Dicke model of 50 + 20 qubits with a direct dipole coupling

Qubits with Pauli matrices X, Y, Z form groups of N = 50 and 20, and Σₛ sums over group s. They couple to an untruncated mode through q = a + a† and yₛ = ΣₛXᵢ/√Nₛ. In units of a's quantum,
H = a†a + 0.125Σ₁Zᵢ + 0.25Σ₂Zᵢ + 0.2qy₁ + 0.2qy₂ + 0.5y₁².
Enclose the ground energy E over all spin sectors, and ⟨q²⟩.

Bounds are rounded outwards (lower ones down, upper ones up), and product states' energies are rounded up. Gaps come from the printed numbers.

With |A|² = A†A, a†a = |a − a†|²/4 + q²/4 − 1/2, so the commuting coordinates x = (q, y₁, y₂) have the potential xᵀKx/4, with K = [1, 0.4, 0.4; 0.4, 2, 0; 0.4, 0, 0]. The qubits' splittings are Δ = 0.25, 0.5. If each group were an oscillator (Holstein–Primakoff), the squared frequencies would be the eigenvalues of diag(1, 0.25, 0.5)(K + diag(0, 0.25, 0.5)), so z³ − 1.8125z² + 0.833125z − 0.085625 = 0 and z ≈ 0.145, 0.512, 1.16. The unrounded roots estimate E as (Σ√z − 1.75)/2 − 11.25 ≈ −11.0395. A product state with ⟨X⟩ = 0, 0, and each mode in its best Gaussian state, gives E ≤ −10.7500. Ritz's method on 7936 permutation-symmetric states about it gives E ≤ −11.0392, a gain of C ≈ 0.289.

From below, subtract |A|²/4 for one operator A on each mode and each qubit, as if the ground state were a Gaussian in x.
For a: A = (a − a†) + 0.97q + 0.24y₁ + 0.28y₂. Its commutator leaves (0.97 − 1)/2 = −0.015.
For a qubit of group 1: A = −icY + 0.49(X − y₁/√50) + (0.12q + 1.47y₁ − 0.03y₂)/√50. Its own X has the weight 0.49 + (1.47 − 0.49)/50 = 0.5096, so c = 0.25/0.5096 ≈ 0.49058 makes the commutator supply 0.125Z. In the sum over the group, Σ(X − y/√N)² = N − y² and its cross terms cancel, so the group costs 50(c² + 0.49²)/4 ≤ 6.0097.
For a qubit of group 2: A = −icY + 0.72(X − y₂/√20) + (0.2q − 0.04y₁ + 0.65y₂)/√20. Its own X has the weight 0.72 + (0.65 − 0.72)/20 = 0.7165, so c = 0.5/0.7165 ≈ 0.697837, and the cost is 20(c² + 0.72²)/4 ≤ 5.0269.
Let W's rows be the linear forms in x that end each A. What is left of K is
K + diag(0, 0.49², 0.72²) − WᵀW = [0.0047, −0.0012, 0.002; −0.0012, 0.02, 0.0029; 0.002, 0.0029, 0.0166].
That is positive semidefinite, with the nonzero pivots 0.0047, 0.020, 0.015, so E ≥ −0.015 − 6.0097 − 5.0269 = −11.0516.

With more digits, and with parts of W left out:
restriction | lower bound | gap/C | time
no x in the mode's A (adiabatic) | −11.502 | 1.6 | 10 ms
W diagonal | −11.390 | 1.2 | 10 ms
no q in the qubits' A | −11.061 | 0.075 | 10 ms
no y in the mode's A | −11.111 | 0.25 | 10 ms
no restriction | −11.0404 | 0.0042 | 10 ms
The oscillator estimate lies inside the enclosure.

Re-optimized squares give H + 0.05q² ≥ −10.9863 and H − 0.05q² ≥ −11.1032. Subtracting E ≤ −11.0392 and dividing shows 1.058 ≤ ⟨q²⟩ ≤ 1.28 in the ground state, where a's vacuum has 1.

With one thing changed, and C taken afresh in each row:
change | product state's ⟨X⟩ | its energy | oscillator estimate | E | gap/C
mode–qubit couplings × 0.25 | 0, 0 | −10.7500 | −11.0022 | [−11.0033, −11.0021] | 0.0048
× 0.5 | 0, 0 | −10.7500 | −11.0088 | [−11.0100, −11.0088] | 0.0046
× 0.75 | 0, 0 | −10.7500 | −11.0208 | [−11.0219, −11.0206] | 0.0048
× 1.5 | 0, 0 | −10.7500 | −11.1242 | [−11.1202, −11.1172] | 0.0082
× 2 | 0.214, 0.831 | −11.640 | unstable | [−12.027, −11.944] | 0.27
each N × 4 | 0, 0 | −44.50000 | −44.78949 | [−44.78972, −44.78941] | 0.0011
each N × 20 | 0, 0 | −224.500000 | −224.789492 | [−224.789544, −224.789456] | 3.0e-4